Temple and Lehmann bounds for a sum of two powers in the s wave

In the continuum in three dimensions, H = −∇² + V(r) (ħ = 1, mass ½), with V(r) = r − 0.2/r. Bound the lowest level E with ℓ = 0, using N-term polynomials in r times r e^(−0.9r) or in r² times r e^(−0.3r²) as reduced radial functions. Errors are relative to the kinetic energy.

Bounds are rounded outwards (lower ones down, upper ones up), and Temple's parameter ρ is rounded down. Errors and the gap come from the printed numbers.

Temple's bound, E ≥ ⟨H⟩ − σ²/(ρ − ⟨H⟩) with σ² = ⟨H²⟩ − ⟨H⟩², follows from (H − E)(H − ρ) ≥ 0. It needs a ρ above ⟨H⟩ and no higher than the rest of this sector's spectrum. Interval arithmetic shows V ≥ 5.7883 − 0.00767536/sinh²(0.28r) − 5.40743616 sech²(0.28r). That Pöschl–Teller potential, a constant plus α²s(s − 1)/sinh²(αr) − α²b(b + 1) sech²(αr) with α = 0.28, s = 0.89 and b = 7.82, adds −α²(b − s − 2n)² to that constant for n nodes. It therefore has its second level at 5.7883 − (0.28·4.93)² ≈ 3.883, so take ρ = 3.88. For reference, node counting gives 2.1673162 < E < 2.1673163, with a kinetic energy near 0.839. The tables give the N-term Ritz upper bound, that state's variance and Temple bound, and Lehmann's lower bound. Brackets give errors from the middle of the node count's interval.

For u = r e^(−0.9r), Hu/u = 1.6/r − 0.81 + r. ⟨1/r⟩ = 0.9 and ⟨r⟩ = 5/3 ≈ 1.66667, so ⟨H⟩ ≈ 2.29667. The square is 2.56/r² − 2.592/r + 3.8561 − 1.62r + r², so ⟨H²⟩ ≈ 4.1472 − 2.3328 + 3.8561 − 2.7000 + 3.7037 ≈ 6.6742 and σ² ≈ 1.3995. Temple subtracts 1.3995/1.5833 ≈ 0.8839.
With u normalized and ru added, the matrices of 1, H and H² are S ≈ [[1, 1.66667], [1.66667, 3.7037]], H ≈ [[2.29667, 3.9537], [3.9537, 10.9547]] and G ≈ [[6.6742, 8.8349], [8.8349, 38.4354]]. From the unrounded entries, Ritz's equation is λ² − 6.78444λ + 10.2898 ≈ 0. Lehmann's bound, the best Temple bound in the span, is the root below ρ of det(G − ρH − λ(H − ρS)), here λ² − 20.5242λ + 36.6301 ≈ 0.
N | Ritz | its σ² | its Temple bound | Lehmann
1 | 2.297 (15%) | 1.40 | 1.412 (90%) | 1.412 (90%)
2 | 2.289 (15%) | 1.80 | 1.15 (121%) | 1.974 (23%)
3 | 2.2083 (4.9%) | 0.3332 | 2.008 (19%) | 2.148 (2.3%)
4 | 2.1720 (0.56%) | 0.0531 | 2.140 (3.3%) | 2.1587 (1.0%)
6 | 2.1691 (0.21%) | 0.0594 | 2.134 (4.0%) | 2.1642 (0.37%)
8 | 2.167380 (0.0076%) | 0.001065 | 2.16675 (0.067%) | 2.16704 (0.033%)
At N = 8 (60 ms), the Ritz state's innermost 1% of probability carries 38% of σ², and its outermost 1% carries 46%. The node count's ρ = 3.97 would take Lehmann's bound to 2.167256 (0.0072%).

For u = r e^(−0.3r²), Hu/u = −0.2/r + 1.8 + r − 0.36r². ⟨1/r⟩ = 0.4√15/√π ≈ 0.8740387, ⟨r⟩ = 2√15/(3√π) ≈ 1.456731 and ⟨r²⟩ = 5/2 = 2.5, so ⟨H⟩ ≈ 2.181923. The square is 0.04/r² − 0.72/r + 2.84 + 3.744r − 0.296r² − 0.72r³ + 0.1296r⁴, so ⟨H²⟩ ≈ 0.04800 − 0.62931 + 2.84000 + 5.45400 − 0.74000 − 3.49615 + 1.35000 ≈ 4.82654 and σ² ≈ 0.06575. Temple subtracts 0.06575/1.698 ≈ 0.03872.
Adding r²u gives S ≈ [[1, 2.5], [2.5, 10.4167]], H ≈ [[2.18192, 5.31442], [5.31442, 30.1827]] and G ≈ [[4.82654, 11.2451], [11.2451, 98.729]]. From the unrounded entries, Ritz's equation is λ² − 6.32135λ + 9.02718 ≈ 0. Lehmann's is λ² − 7.42389λ + 11.3179 ≈ 0.
N | Ritz | its σ² | its Temple bound | Lehmann
1 | 2.182 (1.8%) | 0.0657 | 2.143 (2.9%) | 2.143 (2.9%)
2 | 2.180 (1.5%) | 0.0636 | 2.142 (3.0%) | 2.143 (2.9%)
3 | 2.1689 (0.19%) | 0.0222 | 2.155 (1.5%) | 2.1574 (1.2%)
4 | 2.16856 (0.15%) | 0.0198 | 2.156 (1.3%) | 2.1576 (1.2%)
6 | 2.16776 (0.053%) | 0.01264 | 2.1603 (0.84%) | 2.1609 (0.76%)
8 | 2.16755 (0.028%) | 0.00979 | 2.1618 (0.66%) | 2.1621 (0.62%)
At N = 8 (70 ms), the Ritz state's innermost 1% of probability carries 77% of σ², and its outermost 1% carries 2%.

With ρ = 3.88, the tables give at best 2.16704 ≤ E ≤ 2.167380, a gap of 0.041%.